A local energy with a node for a quartic single well

(a) A particle on the line has H = −d²/dx² + V with V = 2x⁴ − x³/4 + x (ħ²/2m = 1). E₀ < E₁ < … are its levels. Bound the excited level E₁.
(b) As in (a), with V = 4x⁴ − x³/4 + x.
(c) As in (a), with V = 9x⁴ − x³/4 + x.

Bounds are rounded outwards (lower ones down, upper ones up). Gaps and percentages come from the rounded numbers as printed.

(a) Let ξ = P exp(−∫W dx) have one node. States that vanish at ξ's node form a subspace of codimension one, on which Barta's argument works on each side, so E₁ ≥ inf U with U = Hξ/ξ = V + W′ − W² + (2WP′ − P″)/P. W is chosen to cancel the pole, and primes mean d/dx.

Take P = x + 1/6 and W = 5x/3 + 5/18. Then
  2WP′ − P″ = 10x/3 + 5/9 = (10/3)(x + 1/6)
  V + W′ − W² = 2x⁴ − x³/4 − 25x²/9 + 2x/27 + 515/324
  U = 2x⁴ − x³/4 − 25x²/9 + 2x/27 + 1595/324
  U − 15/4 = 2x⁴ − x³/4 − 25x²/9 + 2x/27 + 95/81 = 2(x² − x/16 − 3/4)² + (247/1152)(x − 196/741)² + 73/2223 ≥ 0
so E₁ ≥ 15/4 = 3.75.

Upper bound. The eigenvalues of H on any two-dimensional subspace, its Ritz values, lie above E₀ and E₁ in turn. Take φ = e^(−9x²/8) and the orthogonal χ = xφ. Matrix elements are taken as (g, Hh) = ∫(g′h′ + Vgh). Averaging over the normalized φ², x is Gaussian with mean 0 and variance 2/9, so ⟨x⟩ = 0, ⟨x²⟩ = 2/9, ⟨x³⟩ = 0, ⟨x⁴⟩ = 4/27, ⟨x⁵⟩ = 0 and ⟨x⁶⟩ = 40/243. Then
  (φ, Hφ) = ⟨2x⁴ − x³/4 + 81x²/16 + x⟩ = 8/27 + 9/8 = 307/216
  (φ, Hχ) = ⟨2x⁵ − x⁴/4 + 81x³/16 + x² − 9x/4⟩ = −1/27 + 2/9 = 5/27
  (χ, Hχ) = ⟨2x⁶ − x⁵/4 + 81x⁴/16 + x³ − 9x²/2 + 1⟩ = 80/243 + 3/4 − 1 + 1 = 1049/972
  ‖χ‖² = ⟨x²⟩ = 2/9
The Ritz values solve (E − 307/216)(E − 1049/216) = 25/162, so E₀ ≤ 113/36 − √((371/216)² + 25/162) < 1.38 and E₁ ≤ 113/36 + √((371/216)² + 25/162) < 4.91.

So 3.75 ≤ E₁ ≤ 4.91, a gap of 33% of the spacing E₁ − E₀ (3.52). Numerically (uncertified) E₁ ≈ 4.800. On the same scale the lower bound misses it by 30%, and the upper by 3.1%.

(b) Take P = x + 1/10 and W = 11x/5 + 11/50. Then
  2WP′ − P″ = 22x/5 + 11/25 = (22/5)(x + 1/10)
  V + W′ − W² = 4x⁴ − x³/4 − 121x²/25 + 4x/125 + 5379/2500
  U = 4x⁴ − x³/4 − 121x²/25 + 4x/125 + 16379/2500
  U − 249/50 = (x − 4/5)²[4(x + 123/160)² + 487/6400] + 1/100 ≥ 0
so E₁ ≥ 249/50 = 4.98.

Upper bound. Take φ = e^(−4x²/3) and the orthogonal χ = xφ. Averaging over the normalized φ², x is Gaussian with mean 0 and variance 3/16, so ⟨x⟩ = 0, ⟨x²⟩ = 3/16, ⟨x³⟩ = 0, ⟨x⁴⟩ = 27/256, ⟨x⁵⟩ = 0 and ⟨x⁶⟩ = 405/4096. Then
  (φ, Hφ) = ⟨4x⁴ − x³/4 + 64x²/9 + x⟩ = 27/64 + 4/3 = 337/192
  (φ, Hχ) = ⟨4x⁵ − x⁴/4 + 64x³/9 + x² − 8x/3⟩ = −27/1024 + 3/16 = 165/1024
  (χ, Hχ) = ⟨4x⁶ − x⁵/4 + 64x⁴/9 + x³ − 16x²/3 + 1⟩ = 405/1024 + 3/4 − 1 + 1 = 1173/1024
  ‖χ‖² = ⟨x²⟩ = 3/16
The Ritz values solve (E − 337/192)(E − 391/64) = 9075/65536, so E₀ ≤ 755/192 − √((209/96)² + 9075/65536) < 1.73 and E₁ ≤ 755/192 + √((209/96)² + 9075/65536) < 6.15.

So 4.98 ≤ E₁ ≤ 6.15, a gap of 27% of the spacing E₁ − E₀ (4.39). Numerically (uncertified) E₁ ≈ 6.037. On the same scale the lower bound misses it by 24%, and the upper by 2.6%.

(c) Take P = x + 1/15 and W = 8x/3 + 8/45. Then
  2WP′ − P″ = 16x/3 + 16/45 = (16/3)(x + 1/15)
  V + W′ − W² = 9x⁴ − x³/4 − 64x²/9 + 7x/135 + 5336/2025
  U = 9x⁴ − x³/4 − 64x²/9 + 7x/135 + 16136/2025
  U − 32/5 = 9x⁴ − x³/4 − 64x²/9 + 7x/135 + 3176/2025 = 9(x² − x/72 − 2/5)² + (13/2880)(x − 16/3)² + 119x²/1440 ≥ 0
so E₁ ≥ 32/5 = 6.4.

Upper bound. Take φ = e^(−7x²/4) and the orthogonal χ = xφ. Averaging over the normalized φ², x is Gaussian with mean 0 and variance 1/7, so ⟨x⟩ = 0, ⟨x²⟩ = 1/7, ⟨x³⟩ = 0, ⟨x⁴⟩ = 3/49, ⟨x⁵⟩ = 0 and ⟨x⁶⟩ = 15/343. Then
  (φ, Hφ) = ⟨9x⁴ − x³/4 + 49x²/4 + x⟩ = 27/49 + 7/4 = 451/196
  (φ, Hχ) = ⟨9x⁵ − x⁴/4 + 49x³/4 + x² − 7x/2⟩ = −3/196 + 1/7 = 25/196
  (χ, Hχ) = ⟨9x⁶ − x⁵/4 + 49x⁴/4 + x³ − 7x² + 1⟩ = 135/343 + 3/4 − 1 + 1 = 1569/1372
  ‖χ‖² = ⟨x²⟩ = 1/7
The Ritz values solve (E − 451/196)(E − 1569/196) = 625/5488, so E₀ ≤ 505/98 − √((559/196)² + 625/5488) < 2.29 and E₁ ≤ 505/98 + √((559/196)² + 625/5488) < 8.03.

So 6.40 ≤ E₁ ≤ 8.03, a gap of 28% of the spacing E₁ − E₀ (5.72). Numerically (uncertified) E₁ ≈ 7.906. On the same scale the lower bound misses it by 26%, and the upper by 2.2%.